Ground-state bootstrap of two planar rotors with gear-like coupling

The angles φⱼ have period 2π, and nⱼ = −i ∂/∂φⱼ has no cut-off. H = n₁² + n₂² + V, with
  V = −4 cos(φ₁ + φ₂) + 4 cos 3φ₁ + 4 cos 3φ₂.
Bound the ground energy E₀ on both sides.

Bounds are rounded outwards (lower ones down, upper ones up). Gaps and growth factors come from the printed numbers.

The ground state is invariant under (φ₁, φ₂) → (−φ₁, −φ₂) and (φ₁, φ₂) → (φ₂, φ₁). For an angle θ, write i[H, θ] = 2κm with [θ, m] = i, and V′ = i[m, V]. The stationarity of m sin tθ is the recursion 2κt⟨m cos tθ m⟩ = ⟨V′ sin tθ⟩ − ½κt³⟨cos tθ⟩. For instance, at t = 1:
  θ = 3φ₁: κ = 9, m = (1/3)n₁, V′ = (4 sin(φ₁ + φ₂) − 12 sin 3φ₁)/3
    ⟨m cos θ m⟩ = (−12 − 27⟨cos 3φ₁⟩ + 4⟨cos(2φ₁ − φ₂)⟩ − 4⟨cos(4φ₁ + φ₂)⟩ + 12⟨cos 6φ₁⟩)/108
  θ = φ₁ + φ₂: κ = 2, m = 0.5n₁ + 0.5n₂, V′ = 4 sin(φ₁ + φ₂) − 6 sin 3φ₁ − 6 sin 3φ₂
    ⟨m cos θ m⟩ = 0.5 − 0.25⟨cos(φ₁ + φ₂)⟩ − 0.75⟨cos(2φ₁ − φ₂)⟩ − 0.75⟨cos(φ₁ − 2φ₂)⟩ − 0.5⟨cos(2φ₁ + 2φ₂)⟩ + 0.75⟨cos(4φ₁ + φ₂)⟩ + 0.75⟨cos(φ₁ + 4φ₂)⟩

For a real periodic F, H is the local energy ε = (H exp F)/exp F plus a positive form in the operators ∂ⱼ − ∂ⱼF. Take
  F = 0.33 cos(φ₁ + φ₂) − 0.33 cos 3φ₁ − 0.33 cos 3φ₂
  ∂₁F = −0.33 sin(φ₁ + φ₂) + 0.99 sin 3φ₁
  ∂₂F = −0.33 sin(φ₁ + φ₂) + 0.99 sin 3φ₂
  ε = −1.089 − 3.34 cos(φ₁ + φ₂) + 1.03 cos 3φ₁ + 0.3267 cos(2φ₁ − φ₂) + 0.3267 cos(φ₁ − 2φ₂) + 1.03 cos 3φ₂ + 0.1089 cos(2φ₁ + 2φ₂) − 0.3267 cos(4φ₁ + φ₂) − 0.3267 cos(φ₁ + 4φ₂) + 0.49005 cos 6φ₁ + 0.49005 cos 6φ₂
A sum of squares proves ε ≥ −5.9, so E₀ ≥ −5.9.

At level L, an operator O combines products of up to L of V's exponentials, and of up to L − 1 with one nⱼ. Every state has ⟨O†O⟩ ≥ 0, and the ground state is stationary and has ⟨O†[H, O]⟩ ≥ 0 too. The least and greatest ⟨H⟩ that they allow bound E₀, by exactly checked semidefinite duals. The gap is from the lower bound to the best trial energy, relative to the energy gained from V, −E₀ ≈ 4.36.

L | operators | lower, from ⟨O†O⟩ alone | lower | upper | gap | seconds
1 | 9 | −5.75 | −5.24 | none | 0.20 | 0.06
2 | 39 | −4.400 | −4.374 | 1.30 | 0.0024 | 0.3
3 | 105 | −4.3657 | −4.363410 | −0.66 | 2.5×10⁻⁶ | 3

Trial states give E₀ ≤ −4.270 (a product state) and E₀ ≤ −4.363399 (all |nⱼ| ≤ 15). With constraints left out at level 2:

restriction | lower | distance from the best trial energy grows by
no exponential multiplies an nⱼ | −4.49 | ×12
only multiples of one term's angle | −4.48 | ×11
no product of two exponentials | −4.54 | ×17
no new operator uses 3φ₁ or 3φ₂ | −4.83 | ×44
no new operator uses φ₁ + φ₂ | −4.55 | ×18

The constraints bound other means too. The last two columns are uncertified.

mean of | certified at level 2, with ⟨H⟩ ≤ the trial energy | an optimum of ⟨O†O⟩ ≥ 0 at level 1 | product state
cos(φ₁ + φ₂) | [0.831, 0.856] | 0.84 | 0.84
cos 3φ₁ | [−0.499, −0.470] | −0.55 | −0.50
n₁² | [1.37, 1.52] | 1.02 | 1.55
n₁n₂ | [0.163, 0.222] | 0.14 | 0 within 10⁻⁴

Second-order perturbation theory gives −5.78, which is provably too low. The harmonic approximation min V + ½Σω, with min V ≈ −12 and ω ≈ 8.49, 9.38, gives −3.065, which is provably too high.